The third gap of the optical superlattice 8 cos 6x + 8 cos 8x

An atom on the infinite line has H = −d²/dx² + V with V = 8 cos 6x + 8 cos 8x, of period π, in recoil units. Bound the gap between bands 3 and 4.

Bounds are rounded outwards (lower ones down, upper ones up). Percentages, and bounds on the gap for this V, come from the printed numbers.

V is even, so by Floquet theory gap n lies between the levels aₙ and bₙ that grow out of cos nx and sin nx. Here they are a₃ and b₃, of antiperiod π. Subdividing the period proves V ≥ v = −14.5, against −16 from the amplitudes alone.

a₃ is the second level among cos x, cos 3x, cos 5x, …, where
V cos x = 4 cos 5x + 8 cos 7x + 4 cos 9x
V cos 3x = 4 cos 3x + 4 cos 5x + 4 cos 9x + 4 cos 11x
V cos 5x = 4 cos x + 4 cos 3x + 4 cos 11x + 4 cos 13x
Twice the mean of f(H − E)g, for f and g up to cos 5x, is the matrix

  [1 − E, 0, 4]
  [0, 13 − E, 4]
  [4, 4, 25 − E]

At E = 11.91 its pivots in Gaussian elimination (exact in sign) are −10.9, 1.09 and −0.122. As two are negative, min–max gives a₃ < 11.91. On the omitted waves H − E ≥ q² + v − E, where q ≥ 7 is the wave number. So the Schur complement is at least the matrix minus Σ uuᵀ/(q² + v − E), with u each wave's column of couplings. For the lower bound take E = 11.56:

omitted | u | denominator
cos 7x | (8, 0, 0) | 49 − 14.5 − 11.56 = 22.94
cos 9x | (4, 4, 0) | 81 − 14.5 − 11.56 = 54.94
cos 11x | (0, 4, 4) | 121 − 14.5 − 11.56 = 94.94
cos 13x | (0, 0, 4) | 169 − 14.5 − 11.56 = 142.94

The entries that change are
(1, 1): −10.56 − 64/22.94 − 16/54.94 ≈ −13.641
(1, 2): 0 − 16/54.94 ≈ −0.291
(2, 2): 1.44 − 16/54.94 − 16/94.94 ≈ 0.980
(2, 3): 4 − 16/94.94 ≈ 3.831
(3, 3): 13.44 − 16/94.94 − 16/142.94 ≈ 13.160

The pivots become −13.6, 0.986 and 0.107. As only one is negative, a₃ ≥ 11.56.

b₃ is the second level among sin x, sin 3x, sin 5x, …, where
V sin x = −4 sin 5x + 4 sin 9x
V sin 3x = −4 sin 3x − 4 sin 5x + 4 sin 9x + 4 sin 11x
V sin 5x = −4 sin x − 4 sin 3x + 4 sin 11x + 4 sin 13x
Up to sin 5x the matrix is

  [1 − E, 0, −4]
  [0, 5 − E, −4]
  [−4, −4, 25 − E]

At E = 4.37 its pivots are −3.37, 0.630 and −0.0191. As two are negative, b₃ < 4.37. For the lower bound take E = 4.02:

omitted | u | denominator
sin 9x | (4, 4, 0) | 81 − 14.5 − 4.02 = 62.48
sin 11x | (0, 4, 4) | 121 − 14.5 − 4.02 = 102.48
sin 13x | (0, 0, 4) | 169 − 14.5 − 4.02 = 150.48

The entries that change are
(1, 1): −3.02 − 16/62.48 ≈ −3.27608
(1, 2): 0 − 16/62.48 ≈ −0.25608
(2, 2): 0.98 − 16/62.48 − 16/102.48 ≈ 0.56779
(2, 3): −4 − 16/102.48 ≈ −4.15613
(3, 3): 20.98 − 16/102.48 − 16/150.48 ≈ 20.71755

The pivots become −3.28, 0.588 and 0.470. As only one is negative, b₃ ≥ 4.02.

So 7.19 ≤ a₃ − b₃ ≤ 7.89. With other numbers of waves in each sector:

waves | b₃ | a₃ | uncertainty/gap | time
2 | [3.5, 5.1] | [8.4, 13.1] | 83% | 2 ms
3 | [4.02, 4.37] | [11.56, 11.91] | 9.3% | 2 ms
4 | [4.02, 4.37] | [11.57, 11.89] | 8.9% | 2 ms
5 | [4.05, 4.25] | [11.623, 11.714] | 3.9% | 2 ms
6 | [4.0774, 4.0803] | [11.6341, 11.6406] | 0.12% | 3 ms
7 | [4.07762, 4.07815] | [11.63472, 11.63517] | 0.013% | 3 ms
8 | [4.07763, 4.07805] | [11.63473, 11.63511] | 0.011% | 2 ms
9 | [4.077650, 4.077731] | [11.634749, 11.634771] | 0.0014% | 2 ms
10 | [4.07765336, 4.07765385] | [11.6347500, 11.6347518] | 3.0×10⁻⁵% | 3 ms

The gap therefore lies in [7.55709615, 7.55709844].

Perturbatively, a₃ − b₃ is about twice the amplitude for scattering from wave number −3 to 3. Keeping only forward steps:
−3 → 3: 4
Twice that is about 8.00, which is 1.06 times the true value.

Changing one amplitude:

amplitude of cos 8x | a₃ − b₃
−8 | [7.63, 7.64]
0 | [7.97, 7.98]
4 | [7.86, 7.87]
8 | [7.55, 7.56]
16 | [6.53, 6.54]
24 | [5.27, 5.28]